The occupation of 6π in AsP from energy bounds alone

AsP has a bond of 2.00 Å, with z pointing from As to P. Ĥ is the Coulomb Hamiltonian of 10 electrons (38 more are frozen) in 8 orbitals: 10σ² 11σ² 12σ² 5π⁴ of Hartree–Fock (RHF) in cc-pVTZ, and the 3 virtual combinations closest to the STO-3G space. Its rounded integrals define a finite-basis problem, not the continuum one. Energies are in mEh, with totals counted from E(RHF) = −2574.988 Eh. The Fock levels are 10σ −879 (52% on As), 11σ −607 (51% on P), 12σ −392 (51% on As), 5π −355 (51% on As), 6π 94 (51% on P) and 13σ 406 (52% on P). Percentages are uncertified weights of orbitals on atoms and, below, of vectors in excitations i → a of the RHF determinant (only the largest are listed).

ψ is the lowest of 328 ¹A₁ states (in C₂v), and A is the occupation of 6π, the number of electrons in that shell. Operators are projected on these states. Enclose ⟨A⟩ in ψ from the concavity of the lowest energy of Ĥ + λA, using a sharp floor under the second level and these trial states, found anew at each λ in fixed orbitals: configuration interaction truncated by excitation rank. Bounds are rounded outwards. Widths are taken from the printed bounds; other table entries, intermediate steps and diagnostics use unrounded values.

As exceptions, the worked example's bounds on ⟨A⟩, its δ, each λ* and ratios quoted in the text come from the printed numbers. The Ritz bound U is rounded up, and Temple's L down.

The RHF value is 0. A's spectrum lies between A₋ = 0 and A₊ = 4. With ψ as a trial state, the lowest ¹A₁ level of Ĥ + λA obeys E₀(λ) ≤ E₀(0) + λ⟨A⟩. So ⟨A⟩ is enclosed by a Ritz bound U ≥ E₀(0) and Temple's L = E − σ²/(β − E) ≤ E₀(±λ), where E and σ are a trial state's mean energy and spread. β is the second level (at λ = 0, 95% 5π → 6π) rounded down, and is proved by an untimed Cholesky factorization after lifting the lowest state. λ is in mEh.

CISDTQ (251 functions) has U = −87.77. At λ = 100, L = −74.800 − 17.214²/(227 + 74.800) ≈ −75.79, so ⟨A⟩ ≥ (−75.79 + 87.77)/100 ≈ 0.11. At λ = −50, L = −97.485 − 25.974²/(70 + 97.485) ≈ −101.52, so ⟨A⟩ ≤ (−87.77 + 101.52)/50 ≈ 0.28.
λ | E | σ | β | L | ⟨A⟩
−200 | −199.50 | 48.0 | −113 | −226.15 | ≤ 0.70
−100 | −111.99 | 31.4 | 17 | −119.62 | ≤ 0.32
−50 | −97.49 | 26.0 | 70 | −101.52 | ≤ 0.28
−20 | −91.28 | 23.6 | 102 | −94.16 | ≤ 0.32
0 | −87.77 | 22.2 | 123 | −90.12 | –
20 | −84.65 | 21.0 | 144 | −86.58 | ≥ 0.05
50 | −80.53 | 19.4 | 175 | −82.01 | ≥ 0.11
100 | −74.80 | 17.2 | 227 | −75.79 | ≥ 0.11
200 | −66.13 | 14.0 | 330 | −66.63 | ≥ 0.10
500 | −50.79 | 8.72 | 475 | −50.94 | ≥ 0.07

Summed over excited states, the uncertified curvature −E₀″(0) is χ = 2×0.212²/330 (84% 5π² → 6π²) + 2×0.296²/606 (54% 5π² → 6π²) + 2×0.142²/720 (57% 11σ → 13σ) + 2×0.226²/921 (33% 12σ 5π → 6π 13σ) + … ≈ 0.000968. If the uncertainty δ = U − L(0) = 2.35 and χ stayed constant, ±λ would give a width of 2δ/λ + χλ, which is least, 0.13, at λ* = √(4.70/0.000968) ≈ 70. Of the actual 0.17, rounding aside, about 54% comes from the errors of L, 42% from curvature and the rest from the error of U.

For each trial space, trying round λ in a range set by λ*, the excitation gap and A's spread, and with the width in units of 0.167, the distance from RHF's 0 to the uncertified true 0.167:
trial | dimension | ms each | δ | λ* | best λ tried | lower | upper | width
RHF | 1 | <0.1 | 760 | 1300 | 500, −50 | A₋ | A₊ | 24
CISD | 44 | 0.2 | 63 | 360 | 500, −100 | 0.0 | 1.8 | 11
CISDT | 127 | 0.7 | 52 | 330 | 500, −100 | 0.0 | 1.5 | 9.0
CISDTQ | 251 | 2 | 2.4 | 70 | 100, −50 | 0.11 | 0.28 | 1.0
CISDTQ5 | 309 | 4 | 1.2 | 50 | ±50 | 0.13 | 0.24 | 0.66

From CISDTQ to CISDTQ5, δ shrinks 2.0-fold and the width 1.5-fold. The largest changes of occupation from RHF are 11σ −0.013, 12σ −0.023, 5π −0.152, 6π +0.167 and 13σ +0.029 (uncertified).

Varying As–P, with new orbitals but λ kept near its best value above, CISDTQ5 gives:
As–P | RHF value | β − U | δ | λ | lower | upper
1.70 Å | 0 | 281 | 0.26 | 50, −20 | 0.090 | 0.125
2.00 Å | 0 | 211 | 1.2 | ±50 | 0.13 | 0.24
2.30 Å | 0 | 163 | 4.5 | 100, −50 | 0.17 | 0.51
2.70 Å | 0 | 127 | 16 | 100, −50 | 0.2 | 1.3
3.20 Å | 0 | 104 | 42 | ±100 | 0.3 | 2.0